Temple's bound for LiH₁₀¹²⁺ as a centred pentagonal prism

Nucleus 1 (charge 3) is at (0,0,0); nuclei 2–6 (charge 1) are at height z = 0.9, 1.275 from the z axis, at azimuths 0°, 72°, …, 288°; nuclei 7–11 (charge 1) are at height z = −0.9, 1.275 from the z axis, at azimuths 0°, 72°, …, 288°. They are held fixed. An electron in ℝ³, at distances r₁, …, r₁₁ from them, has H = −½Δ − 3/r₁ − 1/r₂ − … − 1/r₁₁ in atomic units. We enclose its ground energy E from a trial function's mean ⟨H⟩ and variance σ².

Bounds are rounded outwards (lower ones down, upper ones up), and gaps come from the printed numbers. Each basis's ⟨H⟩ and Eckart's numerator are rounded up, and ρ and Eckart's denominator down.

The point group D₅h makes the sites within {2–11} equivalent. The distances, which the sums use unrounded, are
site | to 1 | to 2–11 | others' charge/distance, summed | ⟨H⟩ in its 1s orbital
1 | – | 1.56 (×10) | 6.41 | −10.9
2 | 1.56 | 1.50 (×2), 1.8, 2.34 (×2), 2.43 (×2), 3.02 (×2) | 6.15 | −6.17

The ground state has no node, so the group leaves it unchanged, and all trial functions below are invariant too. If ρ is at most the next level of that symmetry, then ⟨(H−E)(H−ρ)⟩ ≥ 0, so E ≥ ⟨H⟩ − σ²/(ρ − ⟨H⟩) once ⟨H⟩ < ρ. Birman–Schwinger with N Sturmian shells on each of the 11 sites and a bounded tail certifies these floors under the first three such levels:
N | lowest | second | third | time
2 | −20.1 | −12.6 | −11.8 | 20 ms
4 | −12.8 | −8.09 | −6.14 | 10 ms
6 | −11.4 | −7.25 | −5.37 | 30 ms
8 | −11.1 | −7.07 | −5.35 | 50 ms
12 | −11.0 | −6.99 | −5.35 | 0.3 s
18 | −10.93 | −6.966 | −5.345 | 4.9 s
So take ρ = −6.97.

As a first trial function u, add up
3e^(−0.8r₁²) + 10e^(−4r₁²) + 8e^(−25r₁²).
With T = −½Δ and V = T − H, normalized u has ⟨T⟩ = 3.81, ⟨V⟩ = 14.64, ‖Tu‖² = 57.2, 2⟨Tu,Vu⟩ = 201.8 and ⟨V²⟩ = 278.2. So ⟨H⟩ is in [−10.83, −10.82] and σ² = ‖Hu‖² − ⟨H⟩² ≈ 57.2 − 201.8 + 278.2 − 117.2, from unrounded integrals, is at most 16.5, which gives E ≥ −10.83 − 16.5/3.85 ≥ −15.2.

Now give each site Gaussians with exponents 0.2×2.5ʲ, j = 0–31 for s, 1–10 for p, 1–6 for d and 2–4 for f, and keep their combinations of that symmetry; the interval integrals take 21 s. Temple uses the Ritz vector, and Lehmann's bound is Temple's maximized over the basis, which grows in j or in angular momentum, whichever gives the smaller σ². The split is the percentage of σ² within 0.04 of a site, from 0.04 to 0.4, and beyond 0.4 (uncertified).
basis | size | ⟨H⟩ | σ² ≤ | split | Temple | Lehmann | its gap/(−E)
s, j≤3 | 8 | −10.469 | 20.3 | 38/54/8 | −16.28 | −11.44 | 8.9%
s, j≤6 | 14 | −10.893 | 15.3 | 87/13/<1 | −14.80 | −11.17 | 2.5%
s, j≤10 | 22 | −10.906 | 3.07 | 99/1/<1 | −11.69 | −11.04 | 1.2%
s, j≤15 | 32 | −10.9061 | 0.329 | 98/1/1 | −10.990 | −10.960 | 0.49%
s, j≤20 | 42 | −10.90617 | 0.0393 | 83/7/10 | −10.9162 | −10.9158 | 0.088%
s, j≤25 | 52 | −10.90617 | 0.0104 | 37/25/38 | −10.9089 | −10.9083 | 0.020%
sp, j≤25 | 72 | −10.90644 | 0.00527 | 66/7/27 | −10.9078 | −10.9077 | 0.012%
sp, j≤31 | 84 | −10.906444 | 0.00217 | 16/17/67 | −10.90700 | −10.90692 | 0.0044%
spd, j≤31 | 108 | −10.906489 | 0.000951 | 26/9/65 | −10.90674 | −10.90671 | 0.0020%
spdf, j≤31 | 120 | −10.906507 | 0.000541 | 42/12/46 | −10.90665 | −10.90663 | 0.0011%
In the last row Temple's bound is 0.000541/3.94 ≈ 0.00014 under ⟨H⟩, and beats the Sturmian floor −10.93.

Raising the top exponent from 1907 to 186265 divides σ² by 9.3 and lifts Temple's bound by 0.70, while the unrounded ⟨H⟩ moves by 6×10⁻⁵. A missing cusp costs variance in proportion to (charge × ψ)² at the site. The best ψ has |ψ| = 2.9 at {1} and |ψ| = 0.038 at {2–11}, which, counting every site, predicts shares of 100% and <1%; within 0.04 of the sites, the row s, j≤10 has 100% and <1%. In the row s, j≤6, Lehmann's vector cuts Temple's error, measured from −10.906507, 15-fold although only 27% of it is the wanted state; 73% is the last row's second Ritz state, at −6.95.

Leaving out some of the 120 functions moves the two unrounded bounds as follows:
left out | ⟨H⟩ rises by | Lehmann falls by
j>10 | 6.1×10⁻⁵ | 0.074
exponents up to 0.5 | 4.9×10⁻⁶ | 2.0×10⁻⁵
p | 0.00017 | 0.00049
d | 5.3×10⁻⁵ | 0.00024
f | 1.7×10⁻⁵ | 7.9×10⁻⁵
those on {1} | 0.90 | 0.22
those on {2–11} | 0.0015 | 0.00094

The second level's floor from N = 2, −12.6, is under E itself and can't serve as ρ. With ρ = −8.09 from N = 4, Temple's last gap would be 0.00019 in place of 0.00014. Lehmann's method with two levels under ρ = −5.35 gives E ≥ −10.90660. Its floor for the second level of this symmetry, with the second Ritz value, puts that level in [−6.95439, −6.95424], which is [3.95211, 3.95236] above E. By Eckart's inequality, at most (⟨H⟩ − E)/(ρ − E) ≤ 9.3×10⁻⁵/3.93 ≤ 2.4×10⁻⁵ of the last Ritz vector's squared norm lies outside the true state. Altogether −10.9066 ≤ E ≤ −10.906507.